Order of two Bloch levels at Z in a tetragonal lattice with space group P4̄b2

A particle in the infinite continuum has H = −∇² + V, with

V = 0.5 C₁ − 0.1 C₂ − 0.1 C₃
C₁ = cos z
C₂ = cos 2x sin z − cos 2y sin z
C₃ = sin 2x sin y − sin x sin 2y

The coordinates are the phases bᵢ·r of the cell's reciprocal basis, so ∇² = ∂x² + ∂y² + 0.25∂z², with energies in units of ħ²b₁²/2m. Reciprocal vectors G = (h, j, l) have integer entries, and |G|² = h² + j² + 0.25l².

At Bloch vector k = (0, 0, 1/2), sector A is even under (x, y, z) → (−x + π, y + π, z) and (−y + π, −x + π, −z). Sector B is even under (−x + π, y + π, z), and odd under (−y, x, −z). Bound their lowest levels, E_A and E_B, and Δ = E_B − E_A.

Bounds are rounded outwards (lower ones down, upper ones up). Percentages, and bounds on Δ for this V, come from the printed numbers.

Term by term V ≥ −(0.5×1 + 0.1×2 + 0.1×2) = −0.9, and subdividing the cell proves V ≥ v = −0.654.

Sector A has symmetrized waves of kinetic energy 0.0625, 0.5625, 1.5625, …, of which eight are needed.

function | kinetic energy t | mean square
f₁ = cos(z/2) | 0.0625 | 1/2
f₂ = cos(3z/2) | 0.5625 | 1/2
f₃ = cos(5z/2) | 1.5625 | 1/2
f₄ = cos 2x sin(z/2) − cos 2y sin(z/2) | 4.0625 | 1/2
f₅ = cos 2x sin(3z/2) − cos 2y sin(3z/2) | 4.5625 | 1/2
f₆ = sin 2x sin y cos(z/2) − sin x sin 2y cos(z/2) | 5.0625 | 1/4
f₇ = sin 2x sin y cos(3z/2) − sin x sin 2y cos(3z/2) | 5.5625 | 1/4
f₈ = cos 2x sin(5z/2) − cos 2y sin(5z/2) | 5.5625 | 1/2

C₁f₁ = (1/2) f₁ + (1/2) f₂
C₂f₁ = (1/2) f₄ + (1/2) f₅
C₃f₁ = f₆
Vf₁ = 0.25 f₁ + 0.25 f₂ − 0.05 f₄ − 0.05 f₅ − 0.1 f₆
C₁f₂ = (1/2) f₁ + (1/2) f₃
C₂f₂ = −(1/2) f₄ + (1/2) f₈
C₃f₂ = f₇
Vf₂ = 0.25 f₁ + 0.25 f₃ + 0.05 f₄ − 0.1 f₇ − 0.05 f₈

So f₁ has energy θ = 0.0625 + 0.25 = 0.3125, and squared couplings (after normalization) w₂ = 0.25² = 0.0625, w₄ = 0.05² = 0.0025, w₅ = 0.05² = 0.0025 and w₆ = 0.1²/2 = 0.005. Orthogonal to f₁ and f₂, H ≥ t + v ≥ 1.5625 − 0.654 = 0.9085. So E = 0.13 is a lower bound if the Schur complement of H − E on f₁ and f₂ is nonnegative. Each other function lowers that by at most the product of its couplings over t + v − E, which leaves 1/2 × [[a, b], [b, c]], with
a = 0.1825 − 0.0025/3.2785 − 0.0025/3.7785 − 0.005/4.2785 ≥ 0.1799
c = 0.4325 − 0.0625/0.7785 − 0.0025/3.2785 − 0.0075/4.7785 ≥ 0.3498
|b| = |0.25 + 0.0025/3.2785| ≤ 0.2508
As a > 0 and ac ≥ b², E_A ≥ 0.13. From above, f₁ + u f₂ has energy (0.3125 + 0.5 u + 0.5625 u²)/(1 + u²), and u = −0.62 gives E_A ≤ 0.158.

Sector B starts at t = 0.0625, 0.5625, 1.5625, …, of which eight are needed.

function | t | mean square
g₁ = sin(z/2) | 0.0625 | 1/2
g₂ = sin(3z/2) | 0.5625 | 1/2
g₃ = sin(5z/2) | 1.5625 | 1/2
g₄ = cos 2x cos(z/2) − cos 2y cos(z/2) | 4.0625 | 1/2
g₅ = cos 2x cos(3z/2) − cos 2y cos(3z/2) | 4.5625 | 1/2
g₆ = sin 2x sin y sin(z/2) − sin x sin 2y sin(z/2) | 5.0625 | 1/4
g₇ = sin 2x sin y sin(3z/2) − sin x sin 2y sin(3z/2) | 5.5625 | 1/4
g₈ = cos 2x cos(5z/2) − cos 2y cos(5z/2) | 5.5625 | 1/2

C₁g₁ = −(1/2) g₁ + (1/2) g₂
C₂g₁ = (1/2) g₄ − (1/2) g₅
C₃g₁ = g₆
Vg₁ = −0.25 g₁ + 0.25 g₂ − 0.05 g₄ + 0.05 g₅ − 0.1 g₆
C₁g₂ = (1/2) g₁ + (1/2) g₃
C₂g₂ = (1/2) g₄ − (1/2) g₈
C₃g₂ = g₇
Vg₂ = 0.25 g₁ + 0.25 g₃ − 0.05 g₄ − 0.1 g₇ + 0.05 g₈

Here θ = 0.0625 − 0.25 = −0.1875, and w₂ = 0.25² = 0.0625, w₄ = 0.05² = 0.0025, w₅ = 0.05² = 0.0025 and w₆ = 0.1²/2 = 0.005. Keeping g₁ and g₂, with E = −0.27 below 1.5625 − 0.654:
a = 0.0825 − 0.0025/3.6785 − 0.0025/4.1785 − 0.005/4.6785 ≥ 0.0801
c = 0.8325 − 0.0625/1.1785 − 0.0025/3.6785 − 0.0075/5.1785 ≥ 0.7773
|b| = |0.25 − 0.0025/3.6785| ≤ 0.2494
As a > 0 and ac ≥ b², E_B ≥ −0.27. From above, g₁ + u g₂ has energy (−0.1875 + 0.5 u + 0.5625 u²)/(1 + u²), and u = −0.3 gives E_B ≤ −0.263.

So far −0.428 ≤ Δ ≤ −0.393, which already puts B lower. Now let P project on a sector's n functions of least kinetic energy, listed above or not. Ritz's upper bound ignores the rest. Schur's lower bound keeps the couplings to them, but lowers V to −0.654 among them. Aronszajn's lowers W = V + 0.654 ≥ 0 to WP(PWP)⁻¹PW, and also bounds the second level, which Temple's inequality needs.

sector | n | Ritz (upper) | Schur | Aronszajn | Temple | (upper − best lower)/splitting | time
A | 1 | 0.32 | −0.22 | −0.16 | −0.25 | 117% | 4 ms
A | 3 | 0.1451 | 0.1417 | 0.1417 | 0.1210 | 0.83% | 4 ms
A | 7 | 0.1449 | 0.1417 | 0.1417 | 0.1220 | 0.78% | 4 ms
A | 19 | 0.142206 | 0.142184 | 0.142184 | 0.141961 | 0.0054% | 6 ms
A | 45 | 0.14218675 | 0.14218646 | 0.14218646 | 0.14217904 | 7.1×10⁻⁵% | 9 ms
B | 1 | −0.18 | −0.40 | −0.35 | −0.37 | 41% | 4 ms
B | 3 | −0.2661 | −0.2681 | −0.2681 | −0.2763 | 0.49% | 4 ms
B | 7 | −0.2661 | −0.2681 | −0.2681 | −0.2762 | 0.49% | 4 ms
B | 19 | −0.2679470 | −0.2679511 | −0.2679510 | −0.2679792 | 0.00098% | 5 ms

Hence −0.41013775 ≤ Δ ≤ −0.41013346, and B is lower. Among all the levels at this k (uncertified), E_A is band 2 and E_B is band 1.

First-order perturbation theory gives Δ = −0.5. Second order gives 0.3125 − 0.0625/0.5 − 0.0025/4 − 0.0025/4.5 − 0.005/5 ≈ 0.1853 for A, which is provably too high, by about 11% of |Δ|. For B it gives −0.1875 − 0.0625/0.5 − 0.0025/4 − 0.0025/4.5 − 0.005/5 ≈ −0.3147, which is provably too low, by about 11% of |Δ|.

By Hellmann–Feynman, ⟨C⟩ is a level's slope in that term's amplitude. The means in the converged states are uncertified, and the last column is proved.

term | mean in f₁ | in state A | in g₁ | in state B | Δ without the term
C₁ | 1/2 | −0.17 | −1/2 | −0.75 | [−0.000001, 0.000001]
C₂ | 0 | 0.03 | 0 | 0.02 | [−0.412, −0.411]
C₃ | 0 | 0.02 | 0 | 0.02 | [−0.411, −0.410]